Rydberg blockade on an 18-site patch of the square lattice, at detuning Δ = 1

18 atoms sit on a square grid of spacing 1 (dots are empty):
  1  2  3  4
  5  6  7  8
  .  9 10 11
  . 12 13 14
 15 16 17 18
A radius of 2.1 blockades 63 pairs. No such pair may be doubly excited. In units of half the Rabi frequency, H = −Σ σˣᵢ − Δk on the allowed configurations, where k counts excited atoms and Δ = 1. Bound the lowest energy E₀.

Bounds, including those on Hψ/ψ, ⟨k⟩ and the cliques' levels, are rounded outwards (lower ones down, upper ones up). Widths come from the printed bounds.

Keeping the blockade only inside the cliques {1,2,5,6}, {3,4,8}, {7,9,10,11,13}, {12,15,16,17}, {14,18} enlarges the space, which can only lower the energy. Each clique is then a superatom whose drive grows as √size, with lowest level −(1 + √(1 + 4×5))/2 > −2.792, −(1 + √(1 + 4×4))/2 > −2.562, −(1 + √(1 + 4×3))/2 > −2.303 and −(1 + √(1 + 4×2))/2 = −2, so E₀ ≥ −2.792 − 2×2.562 − 2.303 − 2 = −12.219.

Off-diagonal elements are ≤ 0, so E₀ ≥ min Hψ/ψ for any ψ > 0 (Barta). The N(k) configurations with k excitations leave at most F(k) atoms free to be excited. Take ψ = 0.68ᵏ. Then Hψ/ψ (last column) is lowest for an excited set that leaves the most free:
k | N | such a set | its free atoms | F | −k/0.68 − k − 0.68F ≥
0 | 1 | {} | {1…18} | 18 | −12.24
1 | 18 | {15} | {1…11,13,14,18} | 14 | −12
2 | 90 | {15,18} | {1…10} | 10 | −11.75
3 | 141 | {1,4,15} | {9,10,13,14,18} | 5 | −10.82
4 | 60 | {1,4,9,15} | {14,18} | 2 | −11.25
5 | 5 | {1,4,9,14,15} | {} | 0 | −12.36
So this ψ gives E₀ ≥ −12.36. From above, ψ = 0.65ᵏ weights the rows by N×0.4225ᵏ ≈ 1, 7.61, 16.1, 10.6, 1.91, 0.0673. The unrounded weights give ⟨k⟩ ≥ 2.135, so E₀ ≤ −(1 + 2/0.65)⟨k⟩ ≤ −8.70.

Now let ψ be any function of k. Barta gives E₀ ≥ −11.35 if every ratio r(k) = ψ(k+1)/ψ(k) has F(k)r(k) ≤ 11.35 − k − k/r(k−1). Rounding each down:
  r(0) = 11.35/18 → 0.63
  r(1) = (11.35 − 1 − 1/0.63)/14 → 0.625
  r(2) = (11.35 − 2 − 2/0.625)/10 → 0.615
  r(3) = (11.35 − 3 − 3/0.615)/5 → 0.694
  r(4) = (11.35 − 4 − 4/0.694)/2 → 0.793
and finally 11.35 − 5 − 5/0.793 ≈ 0.045 ≥ 0. This is a tridiagonal eigenproblem with squared off-diagonals (k+1)F(k) = 18, 28, 30, 20, 10. Rayleigh's upper bound replaces F(k) by its mean (k+1)N(k+1)/N(k), giving 18, 2²×90/18 ≈ 20.0, 3²×141/90 ≈ 14.1, 4²×60/141 ≈ 6.81, 5²×5/60 ≈ 2.08.

Barta's and Rayleigh's bounds, each optimized separately, with parameters counted after symmetry and widths relative to the 4.3774 that driving provably gains below −5:
  ψ(k), from the two tridiagonal eigenvalues (5 parameters): [−11.3455, −8.8117], 58%
  a factor per excited atom (18 parameters): [−11.1836, −9.3111], 43%
  × a function of k (22 parameters): [−10.2399, −9.3366], 21%
  × a factor per free atom (39 parameters, 0.2 s): [−9.6020, −9.3712], 5.3%
  × pair factors at distance 2 in the blockade graph (98 parameters, 0.4 s): [−9.4681, −9.3742], 2.1%
  eigenvector (all 315 configurations): [−9.3775, −9.3774]

Eigenvectors also give E₀ ≥ −8.7224 at Δ = 0.75 and −10.1184 at 1.25. By concavity in Δ, the ground state's ⟨k⟩ lies between 4(9.3774 − 8.7224) = 2.62 and 4(10.1184 − 9.3774) = 2.964.